A renormalized lower bound for the spin-1 XY chain with single-ion anisotropy

Each site n ∈ ℤ has a spin Sₙ of length 1 (ħ = 1), and

H = Σₙ [−SˣₙSˣₙ₊₁ − 0.25 SʸₙSʸₙ₊₁ − 0.5 (Sᶻₙ)²].

Bound the ground-state energy per site, e, by consistent marginals that a matrix-product tensor compresses.

Bounds are rounded outwards (lower ones down, upper ones up). Gaps come from the printed numbers.

Take the matrix-product state with A(+) = [[−20, 6], [−6, 0]], A(0) = [[25, 0], [0, 3]] and A(−) = [[−20, −6], [6, 0]]. On the entries 11, 12, 22 of a symmetric M, its transfer map M → ΣAMAᵀ is [[1425, 0, 72], [0, 3, 0], [72, 0, 9]], with leading eigenvalue 717 + 12√3517 ≈ 1428.65. Contracting with the fixed point [[0.952, 0], [0, 0.048]] (shown rounded) on both sides gives ⟨SˣₙSˣₙ₊₁⟩ = 0.9774, ⟨SʸₙSʸₙ₊₁⟩ = 0.0445 and ⟨(Sᶻₙ)²⟩ = 0.5636, so e ≤ −1.2703. Bond dimension χ = 8 gives e ≤ −1.270554. The best product state found has −1.265625, which puts the correlation energy at about 0.004929. Gaps to −1.270554, in brackets below, are fractions of that.

Minimizing the energy over density matrices of a window whose left and right marginals agree gives e ≥ −1.311 on 2 sites (821%), −1.2734 on 3 (58%), −1.27112 on 4 (11%) and −1.270648 on 5 (1.9%), the last in 1 s.

Beyond four sites, keep only ω = (1⊗W⊗1)ρ(1⊗W⊗1)ᵀ, of side 9χ², where W sends the inner spins to the product of their matrices: ++ → [[364, −120], [120, −36]], +0 → [[−500, 18], [−150, 0]], +− → [[436, 120], [120, 36]], 0+ → [[−500, 150], [−18, 0]], 00 → [[625, 0], [0, 9]], 0− → [[−500, −150], [18, 0]], −+ → [[436, −120], [−120, 36]], −0 → [[−500, −18], [150, 0]], −− → [[364, 120], [−120, −36]], and so on. If R and L multiply in one more spin's matrix on the right and on the left, the next length's ω′ ⪰ 0 has tr_right ω′ = (1⊗R)ω(1⊗R)ᵀ and tr_left ω′ = (L⊗1)ω(L⊗1)ᵀ. The state is also averaged over the rotation by π about z and the rotation by π about x, which the four-site ρ must respect. The true state meets all these conditions whatever the tensor, so each entry below is a lower bound on e. A column ends when it stalls, closes the gap or grows costly.

sites | side of ρ | the tensor above | a χ = 3 tensor with energy −1.270554
6 | 729 | −1.27069 (2.8%), 0.2 s | −1.270575 (0.43%), 1 s
8 | 6561 | −1.27069 (2.8%), 0.3 s | −1.270556 (0.041%), 3 s

Compression leaves a gap of 0.000002 at best in this table, 47 times smaller than the 0.000094 of five full sites. A random χ = 2 tensor gives −1.270568 (0.28%) on 12 sites. Altogether −1.270556 ≤ e ≤ −1.270554. The lower bound comes from the table's entry for 8 sites and χ = 3, and the upper from the state with χ = 8, by separate certificates that are not printed.

uncertified mean | optimum on 8 sites, χ = 3 | a trial state of large χ
SˣₙSˣₙ₊₁ | 0.9796 | 0.9796
SʸₙSʸₙ₊₁ | 0.0395 | 0.0395
(Sᶻₙ)² | 0.5623 | 0.5622